Zero-point energy of ⁹Be³¹P from local energies

The ⁴Σ⁻ state of ⁹Be³¹P, not rotating and with electron spin ignored, is modelled in cm⁻¹ on the whole line by

H = −8.717 d²/dx² + V, V = 9700y² + 1900y³ + 500y⁴, y = 1 − e⁻ˣ < 1.

Here x = 1.9(r − 2.095) for a bond length r in Å, and the reduced mass 6.981 u gives the kinetic coefficient K = 8.717. V was fitted to CCSD(T)/def2-TZVPP energies from 1.77 to 2.63 Å (rms error 20 cm⁻¹ about its unrounded minimum) and made to keep a single well outside that range; the rounded numbers define H.

Enclose the lowest eigenvalue E₀, and test the spectroscopic formulas for ⁹Be³¹P against it. All claims are about this model, not about experiment.

Bounds, including any figure marked "at least", are rounded outwards (lower ones down, upper ones up). Slacks and percentages come from the printed numbers.

Expanding, V = 9700(x² − 0.8041x³ + 0.3411x⁴ + …). Perturbation theory then gives levels Y₀₀ + ωₑ(v + ½) − ωₑxₑ(v + ½)², with ωₑ = 2√(8.717·9700) = 581.56651, ωₑxₑ = 6.10892 and Dunham's constant Y₀₀ = −0.11809.

A Morse curve D(y − η)² has levels (2v + 1)√(KD)(1 − η) − K(v + ½)². With D = 7934 and η = −0.0047, V minus that curve is about −0.1753 − 74.58y + 1766y² + 1900y³ + 500y⁴, which is at least −0.95 (lowest at y = 0.020). So

E₀ ≥ √(8.717·7934)·1.0047 − 8.717/4 − 0.95 ≥ 261.0.

For A = d/dx + W(y), H = K A†A + U with U = V − KW² + K(1 − y)dW/dy, so E₀ ≥ min U. A linear W repeats the Morse comparison. A term wy² in W would cancel the 1900y³ at w ≈ 3.27, and keeps U bounded below for |w| < √(500/8.717) = 7.57. Take

W = −0.402 + 33.32y + 3.26y²,
U ≈ 289.042 − 0.09345y − 11.8y² + 6.263y³ + 407.4y⁴.

U has minima 288.956 at y = −0.124 and 288.956 at y = 0.117, so E₀ ≥ 288.95. That removes 99% of the Morse bound's slack. It is still 0.19 under the best upper bound below, 289.140025. In an uncertified grid solution the discarded K⟨A†A⟩ accounts for 0.00038 cm⁻¹, and the rest is the mean of U above the bound.

From above, take φ = exp(−32.95x − 33.3e⁻ˣ). Integrating by parts, 66.6⟨yⁿ⁺¹⟩ = (0.7 − n)⟨yⁿ⟩ + n⟨yⁿ⁻¹⟩, so ⟨y⟩ = 0.01051, ⟨y²⟩ = 0.01496767, ⟨y³⟩ = 2.35×10⁻⁵ and ⟨y⁴⟩ = 0.0006734. The kinetic energy is 8.717·32.95/2, and

E₀ ≤ ⟨H⟩ ≈ 143.6126 + 145.1864 + 0.0446 + 0.3367, at most 289.181.

The local energy Hφ/φ ≈ 289.21 − 87.08y + 33.81y² + 1900y³ + 500y⁴ has variance σ² = 69.832. Also V ≥ 8000(y + 0.013)² − 8, which puts E₁ above 774.9. Temple's inequality, E₀ ≥ ⟨H⟩ − σ²/(E₁ − ⟨H⟩), then lowers ⟨H⟩ by 69.832/(774.9 − 289.181) ≈ 0.1438, to E₀ ≥ 289.036.

Now multiply φ by a polynomial F(y). Any positive ψ gives Barta's bound E₀ ≥ min Hψ/ψ, which is the factorization with W = −ψ′/ψ; a linear program chooses F for it. Temple's bound uses the F of lowest energy (Ritz's). Each slack is the distance below 289.140025, relative to the anharmonic shift |E₀ − ωₑ/2| = 1.64.

degree ≤ | Barta | slack | Temple | slack | Ritz (upper) | time
0 | −10186.3 | 639000% | 289.036 | 6.3% | 289.181 | 200 ms
2 | −3168.2 | 211000% | 289.041 | 6.0% | 289.180 | 400 ms
4 | 147.0 | 8670% | 289.13927 | 0.046% | 289.14017 | 600 ms
6 | 289.01 | 7.9% | 289.140021 | 0.00024% | 289.140026 | 600 ms
8 | 289.1349 | 0.31% | 289.140024 | 6.1×10⁻⁵% | 289.140025 | 2.2 s

Barta's certificate for degree ≤ 6 is F = 1 + 0.05287y + 0.0178y² − 1.083y³ − 1.027y⁴ − 0.38y⁵ + 1.42y⁶. Its local energy dips to 2139 at y = −2.544, 289.023 at y = −0.277, 289.015 at y = −0.043 and 289.016 at y = 0.160, while φ has an rms width of 0.12 in y. Sturm's theorem shows that neither F nor (H − 289.01)(Fφ)/φ has a root with y ≤ 1.

Barta's bound passes Temple's for φ alone at degree 8. For ⁹Be³¹P the best enclosure is 289.140024 ≤ E₀ ≤ 289.140025 cm⁻¹. Hence ωₑ/2 = 290.78 is too high by at least 1.6, ωₑ/2 − ωₑxₑ/4 = 289.256 is too high by at least 0.11 and ωₑ/2 − ωₑxₑ/4 + Y₀₀ = 289.13794 is too low by at least 0.0020.

Gaps and ratios use the printed bounds unless stated. Intermediate decimals and uncertified values are each rounded from full precision, but the tested formulas use the printed constants. The final lower bound is the table's at degree 8, and the worked certificates are lower rungs.